A lower bound worked in full for the cyclopentadienyl anion (C₅H₅⁻), (4e, 4o)

The model geometry is planar D5h, with these bond lengths in Å: C1–C2, C1–C5, C2–C3, C3–C4, C4–C5 1.39; C1–H1, C2–H2, C3–H3, C4–H4, C5–H5 1.09. H is the Coulomb Hamiltonian of 4 electrons in the 4 natural orbitals of a ¹A₁ CASSCF/cc-pVDZ solution, with 16 inner orbitals (9 a₁, 1 b₁, 6 b₂) kept full.

Orbitals (C2v labels; main atomic weights):
1 (a₂): π(C2–C3, C4–C5); C2/C5 2p 72%, C3/C4 2p 26%
2 (b₁): π(C3–C4); C3/C4 2p 85%, C1 2p 13%
3 (a₂): π*(C–C); C3/C4 2p 72%, C2/C5 2p 25%
4 (b₁): π*(C1–C2, C1–C5); C2/C5 2p 50%, C1 2p 34%

With E_pq = Σ_σ a†_pσ a_qσ, and leaving out the constant energy of the nuclei and inner orbitals, H = Σ h_pq E_pq + ½ Σ (pq|rs)(E_pq E_rs − δ_qr E_ps). The integrals below, rounded to whole millihartrees (mEh), define this finite model, whose lower bounds say nothing about the continuum. Those not related to them by permutation symmetry are zero.
h₁₁ = −960, h₂₂ = −1057, h₃₃ = −723, h₄₄ = −596, h₁₃ = −71, h₂₄ = 78
(11|11) = 340, (22|22) = 390, (33|33) = 394, (44|44) = 348, (11|22) = 300, (11|33) = 320, (11|44) = 326, (22|33) = 380, (22|44) = 291, (33|44) = 302
(12|12) = 35, (13|13) = 63, (14|14) = 69, (23|23) = 89, (24|24) = 44, (34|34) = 40
(11|13) = −13, (11|24) = −3, (12|14) = 14, (12|23) = 52, (12|34) = −28, (13|22) = 66, (13|24) = −39, (13|33) = 56, (13|44) = −25, (14|23) = 9, (14|34) = −36, (22|24) = −54, (23|34) = −45, (24|33) = −53, (24|44) = 17

Enclose its lowest singlet energy E by a trial state and a certificate short enough to check.

Energy bounds are rounded outwards (lower ones down, upper ones up), and floors on eigenvalues and the certificate's constant are rounded down. Gaps come from the printed energies.

The determinant Φ with occupations |2200⟩ has E₀ = 2h₁₁ + 2h₂₂ + (11|11) + (22|22) + 4(11|22) − 2(12|12) = −2174. These orthogonal functions have its spin:
E₃₂²Φ/2, with coupling to Φ (23|23) = 89, lies −2h₂₂ + 2h₃₃ − (22|22) + (33|33) − 4(11|22) + 4(11|33) + 2(12|12) − 2(13|13) = 696 above it
E₃₁E₄₂Φ, with squared norm 4 and coupling to Φ 4(13|24) − 2(14|23) = −174
E₄₁²Φ/2, with coupling to Φ (14|14) = 69
E₃₁²Φ/2, with coupling to Φ (13|13) = 63
E₄₂²Φ/2, with coupling to Φ (24|24) = 44
On Φ and these, H − E₀ has the lower triangle [0; 89, 696; −174, 38, 2990; 69, 0, 38, 682; 63, 35, −100, 40, 740; 44, 40, −100, 35, 0, 916]. The coefficients 1, −0.12, 0.06, −0.09, −0.06, −0.03 give E ≤ −2174 − 33.5256/1.0414 ≤ −2206.19. Full CI, which is numerically exact, gives E ≤ −2207.109, so the correlation energy E₀ − E is 33.109 mEh.

On 4 electrons, H is a sum over pairs of K = (h + h′)/3 + v, where h and h′ act on the pair's two electrons and v is their repulsion. A singlet has on average 3 singlet and 3 triplet pairs. Each costs at least K's lowest eigenvalue for its spin (the D condition). The normalized pair 11 has 2×(−960)/3 + 340 = −300.0, and 12 has (−960 − 1057)/3 + 300 ± 35. Here are K's blocks, as rounded lower triangles, each with a floor on its eigenvalues that was proved by exact elimination.
Singlet 11, 13, 22, 24, 33, 44: [−300.0; −51.9, −178.0; 35.0, 73.5, −314.7; 19.8, −19.0, −39.6, −216.0; 63.0, 45.7, 89.0, −63.6, −88.0; 69.0, −50.9, 44.0, 60.8, 40.0, −49.3] ≥ −391.2
Singlet 12, 14, 23, 34: [−337.3; 37.0, −123.7; 94.3, −67.0, −124.3; −30.0, −84.7, −72.0, −97.7] ≥ −388.1
Triplet 12, 14, 23, 34: [−407.3; 9.0, −261.7; 9.7, 11.0, −302.3; −48.0, −12.7, −18.0, −177.7] ≥ −417.5
Triplet 13, 24: [−304.0; −37.0, −304.0] ≥ −341.0
So E ≥ −3×391.2 − 3×417.5 = −2426.1, a gap of 661% of the correlation energy.

Holes give the Q condition. The full shell has the Fock elements F₁₁ = −960 + 340 + 2×300 − 35 + 2×320 − 63 + 2×326 − 69 = 1105, F₂₂ = −1057 + 390 + 2×300 − 35 + 2×380 − 89 + 2×291 − 44 = 1107, F₃₃ = −723 + 394 + 2×320 − 63 + 2×380 − 89 + 2×302 − 40 = 1483, F₄₄ = −596 + 348 + 2×326 − 69 + 2×291 − 44 + 2×302 − 40 = 1437, F₁₃ = 38 and F₂₄ = −40, and the energy tr(h + F) = 1796. Its 4 holes have −F for h and the same repulsion, and form 3 singlet and 3 triplet pairs.
Singlet 11, 13, 22, 24, 33, 44: [−396.7; −36.3, −479.7; 35.0, 73.5, −348.0; 19.8, −19.0, −57.5, −513.0; 63.0, 61.3, 89.0, −63.6, −594.7; 69.0, −50.9, 44.0, 42.9, 40.0, −610.0] ≥ −698.4
Singlet 12, 14, 23, 34: [−402.3; 24.3, −452.3; 105.3, −67.0, −394.3; −30.0, −73.7, −84.7, −631.3] ≥ −694.5
Triplet 12, 14, 23, 34: [−472.3; −3.7, −590.3; −1.3, 11.0, −572.3; −48.0, −1.7, −5.3, −711.3] ≥ −720.9
Triplet 13, 24: [−605.7; −37.0, −601.0] ≥ −640.5
So E ≥ 1796 − 3×698.4 − 3×720.9 = −2461.9, a gap of 770%.

Subtracting squares first does better. Let γ_pq = ⟨E_pq⟩ and Γ_pq,rs = Σ_στ ⟨a†_pσ a†_qτ a_sτ a_rσ⟩ = Γ_qp,sr = Γ_rs,pq in a real state, so that ⟨H⟩ = Σ h_pq γ_pq + ½ Σ (pr|qs) Γ_pq,rs. ‖B‖² is ⟨B†B⟩ summed over any spin components, and P†_pq = a†_p↑a†_q↓ + a†_q↑a†_p↓ (one term if p = q).
s₁ = ‖P†₂₂ + 0.83P†₁₁ + 0.24P†₃₃ + 0.15P†₄₄‖² = 1.769 − 0.6889γ₁₁ − γ₂₂ − 0.0576γ₃₃ − 0.0225γ₄₄ + 0.34445Γ₁₁,₁₁ + 0.5Γ₂₂,₂₂ + 0.0288Γ₃₃,₃₃ + 0.01125Γ₄₄,₄₄ + 0.83Γ₁₁,₂₂ + 0.1992Γ₁₁,₃₃ + 0.1245Γ₁₁,₄₄ + 0.24Γ₂₂,₃₃ + 0.15Γ₂₂,₄₄ + 0.036Γ₃₃,₄₄
s₂ = ‖P†₂₃ + 0.69P†₁₂ − 0.1P†₃₄‖² = 2.9722 − 0.4761γ₁₁ − 1.4761γ₂₂ − 1.01γ₃₃ − 0.01γ₄₄ − 1.38γ₁₃ + 0.2γ₂₄ + 0.4761Γ₁₂,₁₂ + 0.4761Γ₁₂,₂₁ + Γ₂₃,₂₃ + Γ₂₃,₃₂ + 0.01Γ₃₄,₃₄ + 0.01Γ₃₄,₄₃ + 1.38Γ₁₂,₂₃ + 1.38Γ₁₂,₃₂ − 0.138Γ₁₂,₃₄ − 0.138Γ₁₂,₄₃ − 0.2Γ₂₃,₃₄ − 0.2Γ₂₃,₄₃
s₃ = ‖P†₂₂ + 0.8P†₁₃ − 0.57P†₁₁ − 0.52P†₂₄‖² = 3.1457 − 0.9649γ₁₁ − 1.2704γ₂₂ − 0.64γ₃₃ − 0.2704γ₄₄ + 0.912γ₁₃ + 1.04γ₂₄ + 0.16245Γ₁₁,₁₁ + 0.64Γ₁₃,₁₃ + 0.64Γ₁₃,₃₁ + 0.5Γ₂₂,₂₂ + 0.2704Γ₂₄,₂₄ + 0.2704Γ₂₄,₄₂ − 0.912Γ₁₁,₁₃ − 0.57Γ₁₁,₂₂ + 0.5928Γ₁₁,₂₄ + 1.6Γ₁₃,₂₂ − 0.832Γ₁₃,₂₄ − 0.832Γ₁₃,₄₂ − 1.04Γ₂₂,₂₄
s₄ = ‖E₂₃ + 0.93E₁₄ + 0.19E₃₂ + 0.16E₄₁‖² = 0.0256γ₁₁ + 0.0361γ₂₂ + γ₃₃ + 0.8649γ₄₄ + 0.8905Γ₁₄,₄₁ + 1.0361Γ₂₃,₃₂ + 0.2976Γ₁₁,₄₄ + 0.6734Γ₁₂,₄₃ + 1.9208Γ₁₃,₄₂ + 0.38Γ₂₂,₃₃
s₅ = ‖E₂₄ − 0.99E₁₃ − 0.22E₃₁ + 0.17E₄₂‖² = 0.0484γ₁₁ + 0.0289γ₂₂ + 0.9801γ₃₃ + γ₄₄ + 1.0285Γ₁₃,₃₁ + 1.0289Γ₂₄,₄₂ + 0.4356Γ₁₁,₃₃ − 0.7766Γ₁₂,₃₄ − 2.0548Γ₁₄,₃₂ + 0.34Γ₂₂,₄₄
s₆ = ‖P†₁₂ + 0.24P†₁₄ − 0.11P†₃₄‖² = 2.1394 − 1.0576γ₁₁ − γ₂₂ − 0.0121γ₃₃ − 0.0697γ₄₄ + 0.0528γ₁₃ − 0.48γ₂₄ + Γ₁₂,₁₂ + Γ₁₂,₂₁ + 0.0576Γ₁₄,₁₄ + 0.0576Γ₁₄,₄₁ + 0.0121Γ₃₄,₃₄ + 0.0121Γ₃₄,₄₃ + 0.48Γ₁₂,₁₄ − 0.22Γ₁₂,₃₄ + 0.48Γ₁₂,₄₁ − 0.22Γ₁₂,₄₃ − 0.0528Γ₁₄,₃₄ − 0.0528Γ₁₄,₄₃
s₇ = ‖P†₁₁ − 0.83P†₂₂ + 0.12P†₄₄ − 0.06P†₃₃‖² = 1.7069 − γ₁₁ − 0.6889γ₂₂ − 0.0036γ₃₃ − 0.0144γ₄₄ + 0.5Γ₁₁,₁₁ + 0.34445Γ₂₂,₂₂ + 0.0018Γ₃₃,₃₃ + 0.0072Γ₄₄,₄₄ − 0.83Γ₁₁,₂₂ − 0.06Γ₁₁,₃₃ + 0.12Γ₁₁,₄₄ + 0.0498Γ₂₂,₃₃ − 0.0996Γ₂₂,₄₄ − 0.0072Γ₃₃,₄₄
s₈ = ‖P†₂₄ − 0.92P†₁₁ + 0.13P†₁₃ − 0.1P†₂₂‖² = 2.8902 − 0.8633γ₁₁ − 1.01γ₂₂ − 0.0169γ₃₃ − γ₄₄ + 0.2392γ₁₃ + 0.2γ₂₄ + 0.4232Γ₁₁,₁₁ + 0.0169Γ₁₃,₁₃ + 0.0169Γ₁₃,₃₁ + 0.005Γ₂₂,₂₂ + Γ₂₄,₂₄ + Γ₂₄,₄₂ − 0.2392Γ₁₁,₁₃ + 0.092Γ₁₁,₂₂ − 1.84Γ₁₁,₂₄ − 0.026Γ₁₃,₂₂ + 0.26Γ₁₃,₂₄ + 0.26Γ₁₃,₄₂ − 0.2Γ₂₂,₂₄

In ⟨H⟩ − 107.1s₁ − 68.7s₂ − 57s₃ − 73s₄ − 58s₅ − 33.6s₆ − 31.4s₇ − 6s₈, these coefficients change:
constant: −1.769×107.1 − 2.9722×68.7 − 3.1457×57 − 2.1394×33.6 − 1.7069×31.4 − 2.8902×6 ≥ −715.78
γ₁₁: −960 + 0.6889×107.1 + 0.4761×68.7 + 0.9649×57 − 0.0256×73 − 0.0484×58 + 1.0576×33.6 + 31.4 + 0.8633×6 ≈ −731.07
γ₂₂: −1057 + 107.1 + 1.4761×68.7 + 1.2704×57 − 0.0361×73 − 0.0289×58 + 33.6 + 0.6889×31.4 + 1.01×6 ≈ −719.1
γ₃₃: −723 + 0.0576×107.1 + 1.01×68.7 + 0.64×57 − 73 − 0.9801×58 + 0.0121×33.6 + 0.0036×31.4 + 0.0169×6 ≈ −740.19
γ₄₄: −596 + 0.0225×107.1 + 0.01×68.7 + 0.2704×57 − 0.8649×73 − 58 + 0.0697×33.6 + 0.0144×31.4 + 6 ≈ −689.83
γ₁₃: −142 + 1.38×68.7 − 0.912×57 − 0.0528×33.6 − 0.2392×6 ≈ −102.39
γ₂₄: 156 − 0.2×68.7 − 1.04×57 + 0.48×33.6 − 0.2×6 ≈ 97.91
Γ₁₁,₁₁: 170 − 0.34445×107.1 − 0.16245×57 − 0.5×31.4 − 0.4232×6 ≈ 105.61
Γ₁₂,₁₂: 300 − 0.4761×68.7 − 33.6 ≈ 233.69
Γ₁₂,₂₁: 35 − 0.4761×68.7 − 33.6 ≈ −31.31
Γ₁₃,₁₃: 320 − 0.64×57 − 0.0169×6 ≈ 283.42
Γ₁₃,₃₁: 63 − 0.64×57 − 1.0285×58 − 0.0169×6 ≈ −33.23
Γ₁₄,₁₄: 326 − 0.0576×33.6 ≈ 324.06
Γ₁₄,₄₁: 69 − 0.8905×73 − 0.0576×33.6 ≈ 2.06
Γ₂₂,₂₂: 195 − 0.5×107.1 − 0.5×57 − 0.34445×31.4 − 0.005×6 ≈ 102.1
Γ₂₃,₂₃: 380 − 68.7 = 311.3
Γ₂₃,₃₂: 89 − 68.7 − 1.0361×73 ≈ −55.34
Γ₂₄,₂₄: 291 − 0.2704×57 − 6 ≈ 269.59
Γ₂₄,₄₂: 44 − 0.2704×57 − 1.0289×58 − 6 ≈ −37.09
Γ₃₃,₃₃: 197 − 0.0288×107.1 − 0.0018×31.4 ≈ 193.86
Γ₃₄,₃₄: 302 − 0.01×68.7 − 0.0121×33.6 ≈ 300.91
Γ₃₄,₄₃: 40 − 0.01×68.7 − 0.0121×33.6 ≈ 38.91
Γ₄₄,₄₄: 174 − 0.01125×107.1 − 0.0072×31.4 ≈ 172.57
Γ₁₁,₁₃: −26 + 0.912×57 + 0.2392×6 ≈ 27.42
Γ₁₁,₂₂: 35 − 0.83×107.1 + 0.57×57 + 0.83×31.4 − 0.092×6 ≈ 4.11
Γ₁₁,₂₄: 28 − 0.5928×57 + 1.84×6 ≈ 5.25
Γ₁₁,₃₃: 63 − 0.1992×107.1 − 0.4356×58 + 0.06×31.4 ≈ 18.28
Γ₁₁,₄₄: 69 − 0.1245×107.1 − 0.2976×73 − 0.12×31.4 ≈ 30.17
Γ₁₂,₁₄: −6 − 0.48×33.6 ≈ −22.13
Γ₁₂,₂₃: 104 − 1.38×68.7 ≈ 9.19
Γ₁₂,₃₂: 132 − 1.38×68.7 ≈ 37.19
Γ₁₂,₃₄: −78 + 0.138×68.7 + 0.7766×58 + 0.22×33.6 ≈ −16.08
Γ₁₂,₄₁: 28 − 0.48×33.6 ≈ 11.87
Γ₁₂,₄₃: 18 + 0.138×68.7 − 0.6734×73 + 0.22×33.6 ≈ −14.29
Γ₁₃,₂₂: 104 − 1.6×57 + 0.026×6 ≈ 12.96
Γ₁₃,₂₄: −56 + 0.832×57 − 0.26×6 ≈ −10.14
Γ₁₃,₄₂: 18 + 0.832×57 − 1.9208×73 − 0.26×6 ≈ −76.35
Γ₁₄,₃₂: −78 + 2.0548×58 ≈ 41.18
Γ₁₄,₃₄: −50 + 0.0528×33.6 ≈ −48.23
Γ₁₄,₄₃: −72 + 0.0528×33.6 ≈ −70.23
Γ₂₂,₂₄: −108 + 1.04×57 + 0.2×6 = −47.52
Γ₂₂,₃₃: 89 − 0.24×107.1 − 0.38×73 − 0.0498×31.4 ≈ 33.99
Γ₂₂,₄₄: 44 − 0.15×107.1 − 0.34×58 + 0.0996×31.4 ≈ 11.34
Γ₂₃,₃₄: −90 + 0.2×68.7 = −76.26
Γ₂₃,₄₃: −106 + 0.2×68.7 = −92.26
Γ₃₃,₄₄: 40 − 0.036×107.1 + 0.0072×31.4 ≈ 36.37
Sharing each, unrounded, among its equal moments gives new integrals, and a new K.
Singlet 11, 13, 22, 24, 33, 44: [−276.16; −4.74, −240.24; 4.11, 9.16, −275.19; 3.71, −43.25, −10.52, −237.15; 18.28, 55.06, 33.99, −63.64, −105.74; 30.17, −50.91, 11.34, 47.12, 36.37, −114.75] ≥ −282.89
Singlet 12, 14, 23, 34: [−281.01; 11.19, −147.51; 6.13, −7.41, −230.46; −15.19, −76.29, −67.94, −136.86] ≥ −282.89
Triplet 12, 14, 23, 34: [−218.39; −0.68, −151.63; 3.06, −48.59, −119.79; −0.90, −6.06, −8.32, −214.67] ≥ −218.72
Triplet 13, 24: [−173.77; 33.11, −162.97] ≥ −201.92
So E ≥ −715.78 − 3×282.89 − 3×218.72 = −2220.61, a gap of 41%, and with the short trial state −2220.61 ≤ E ≤ −2206.19.

What each square buys, with the weights optimized afresh each time:
square | E ≥ with those up to it | E ≥ with all but it
s₁ | −2398.6 | −2334.9
s₂ | −2341.3 | −2307.4
s₃ | −2273.3 | −2281.6
s₄ | −2257.4 | −2258.3
s₅ | −2239.1 | −2253.1
s₆ | −2236.7 | −2239.0
s₇ | −2223.0 | −2235.3
s₈ | −2219.4 | −2223.0

A semidefinite program over all squares of aa, a†a† and a†a (DQG) certifies −2207.781 (a gap of 2.0%, in 0.06 s). Adding T1 and T2′, the sums of two squares of cubic operators whose three-electron terms cancel, gives −2207.112 (a gap of 0.0091%, in 0.2 s).